Is there a complete gap above band 1 of a hexagonal lattice with space group P312?

An atom in the infinite continuum has H = −∇² + V with

V = 0.6 [sin x − sin y − sin(x − y)] + 0.4 [cos(2x − y + z) + cos(x − 2y − z) + cos(x + y − z)].

The coordinates are the phases bᵢ·r of the cell's reciprocal basis, so ∇² = ∂x² + ∂x∂y + ∂y² + 0.5∂z², with energies in units of ħ²b₁²/2m. Reciprocal vectors G = (h, j, l) have integer entries, and |G|² = h² + hj + j² + 0.5l². Bound Δ = min E₂(k) − max E₁(k), over the whole Brillouin zone of the primitive cell. Γ is the point k = 0.

Bounds are rounded outwards (lower ones down, upper ones up), and squared distances are rounded up. Percentages and bounds on Δ come from the printed numbers, unless marked “before rounding” or “by slope”.

Term by term V ≥ −(0.6×3 + 0.4×3) = −3, and subdividing the cell proves V ≥ v = −2.76. Treated as separate oscillators (uncertified), the wells give Δ ≈ 0.77.

well at (in units of π) | per primitive cell | V | curvatures κ | quanta √(2κ) | lowest level
(4/3, 2/3, 1) | 1 | −2.76 | 0.600, 2.58, 2.58 | 1.10, 2.27, 2.27 | 0.06
(0.79, 0.62, 0.34) | 6 | −1.44 | 0.425, 1.17, 2.18 | 0.922, 1.53, 2.09 | 0.83
(0, 0, 1) | 1 | −1.20 | 0.600, 1.80, 1.80 | 1.10, 1.90, 1.90 | 1.25
(2/3, 4/3, 1) | 1 | 0.36 | 0.600, 1.02, 1.02 | 1.10, 1.43, 1.43 | 2.34

Symmetry and time reversal leave 1/12 of the zone, a polyhedron with corners A = (0, 0, 1/2), A′ = (0, 0, −1/2), L = (1/2, 0, 1/2), L′ = (1/2, 0, −1/2), H = (1/3, 1/3, 1/2) and H′ = (1/3, 1/3, −1/2), where |k|² ≤ 11/24. Plane waves up to a cutoff give upper bounds. On the rest H(k) ≥ d(G) = (|G| − |k|max)² − 2.76. If every d exceeds 0.1, subtracting Σ V|G⟩⟨G|V/(d − 0.1) over them (Schur) gives a lower matrix, whose levels below 0.1 are lower bounds at every k. Where a coarse search puts the edges, the two matrices give:

G² up to | waves | least d | E₁ at H | E₂ at A
2 | 23 | (√3 − 0.677)² − 2.76 ≈ −1.6 | ≤ −0.290, no lower bound | ≤ −0.272, no lower bound
4.5 | 73 | (√5 − 0.677)² − 2.76 ≈ −0.3 | ≤ −0.500, no lower bound | ≤ −0.306, no lower bound
7.5 | 157 | (√8 − 0.677)² − 2.76 ≈ 1.9 | [−0.551, −0.532] | [−0.3296, −0.3247]
11.5 | 273 | (√12 − 0.677)² − 2.76 ≈ 5.0 | [−0.5408, −0.5383] | [−0.32631, −0.32614]
16 | 443 | (√16.5 − 0.677)² − 2.76 ≈ 8.7 | [−0.53972, −0.53960] | [−0.326227, −0.326202]

With 443 waves, the symmetry points and corners show that Δ ≤ −0.326 + 0.54 = 0.214:

k | levels for V = 0 | E₁ | E₂
Γ | 0, 1/2 (×2) | [−0.607, −0.606] | [−0.055, −0.054]
A | 1/8 (×2) | [−0.564, −0.563] | [−0.327, −0.326]
M = (1/2, 0, 0) | 1/4 (×2) | [−0.580, −0.579] | [−0.009, −0.008]
K = (1/3, 1/3, 0) | 1/3 (×3) | [−0.577, −0.576] | [−0.004, −0.003]
L | 3/8 (×4) | [−0.543, −0.542] | [−0.273, −0.272]
H | 11/24 (×6) | [−0.540, −0.539] | [−0.265, −0.264]

In between, use that H(k) − |k|² is affine in k. Cut the domain into eight cells and freeze the lowest state of each centre. Its energy is at least E₁ and convex in k, so the corners prove E₁ ≤ −0.402:

corners (worst 6 cells) | top Ritz value there
(1/6, 1/6, 0), L, H, H′ | −0.544, −0.442, −0.457, −0.402
(1/6, 1/6, 0), L, L′, H′ | −0.545, −0.407, −0.463, −0.437
(1/4, 0, 0), A′, L′, (1/6, 1/6, 0) | −0.574, −0.469, −0.431, −0.562
A, L, (1/4, 0, 0), (1/6, 1/6, 0) | −0.469, −0.431, −0.574, −0.562
(1/4, 0, 0), L, L′, (1/6, 1/6, 0) | −0.574, −0.434, −0.434, −0.563
(1/6, 1/6, 0), A′, L′, H′ | −0.521, −0.446, −0.478, −0.450

For E₂, cut the domain afresh, and in each cell add to the lower matrix a large multiple of the projector on the centre's lowest state. That has rank one, so the least eigenvalue μ is still at most E₂. For any point c, μ − |k − c|² is concave in k, so its least value at the corners bounds the whole cell. With rounded entries this gives E₂ ≥ −0.519:

corners (worst 6 cells) | μ there | c | squared distance to c | least difference
A, A′, (1/4, 0, 0), (1/6, 1/6, 0) | −0.394, −0.394, −0.031, −0.025 | (0, 0, 0) | 0.125, 0.125, 0.063, 0.084 | −0.519
(1/6, 1/6, 0), L, L′, H′ | −0.029, −0.356, −0.330, −0.323 | (0.42, 0.15, 0.03) | 0.061, 0.128, 0.158, 0.166 | −0.489
(1/6, 1/6, 0), L, H, H′ | −0.030, −0.330, −0.323, −0.349 | (0.41, 0.17, −0.02) | 0.061, 0.157, 0.156, 0.136 | −0.487
(1/4, 0, 0), L, L′, (1/6, 1/6, 0) | −0.032, −0.346, −0.346, −0.025 | (0.5, 0, 0) | 0.063, 0.125, 0.125, 0.084 | −0.471
(1/4, 0, 0), A′, L′, (1/6, 1/6, 0) | −0.046, −0.361, −0.312, −0.041 | (0.2, 0, −0.5) | 0.128, 0.040, 0.090, 0.149 | −0.402
A, L, (1/4, 0, 0), (1/6, 1/6, 0) | −0.361, −0.312, −0.046, −0.041 | (0.2, 0, 0.5) | 0.040, 0.090, 0.128, 0.149 | −0.402

Conversely, E₁ ≥ −0.53972 at H and E₂ ≤ −0.326202 at A, so Δ ≤ 0.213518. The slack is the distance to that, as a share of its size. Now bisect the worst cell repeatedly, each half keeping its parent's bound if that is better. Here the corner values and distances aren't rounded. For comparison, the last column uses only that √(E + 2.76) has slope at most 1 in k, with at least as many cells.

cells | max E₁ ≤ | min E₂ ≥ | Δ ≥ | slack | time | Δ ≥, by slope
3 + 3 | −0.325 | −0.573 | −0.248 | 216% | 1.4 s | −3.273
8 + 8 | −0.402 | −0.519 | −0.117 | 155% | 5.0 s | −2.388
40 + 40 | −0.485 | −0.343 | 0.142 | 33% | 30 s | −1.204
200 + 200 | −0.528 | −0.327 | 0.201 | 5.9% | 160 s | −0.518
800 + 200 | −0.5388 | −0.3264 | 0.2124 | 0.52% | 240 s | −0.196

So 0.2124 ≤ Δ ≤ 0.213518, and the gap is complete. Before rounding, the cutoff's uncertainty in the two levels behind the upper bound makes up 13% of this interval. The cells that could still hold the edges are too spread out to locate them. The oscillator estimate is about 3.6 times the gap.

The same proof at other depths gives:

V scaled by | max E₁ | min E₂ | Δ
0.25 | [0.292, 0.296] | [0.088, 0.090] | [−0.208, −0.202]
0.5 | [0.063, 0.069] | [−0.008, −0.006] | [−0.077, −0.069]
0.75 | [−0.218, −0.210] | [−0.149, −0.148] | [0.061, 0.070]
1 | [−0.53972, −0.5388] | [−0.3264, −0.326202] | [0.2124, 0.213518]

The gap opens between 0.5 and 0.75 times this depth.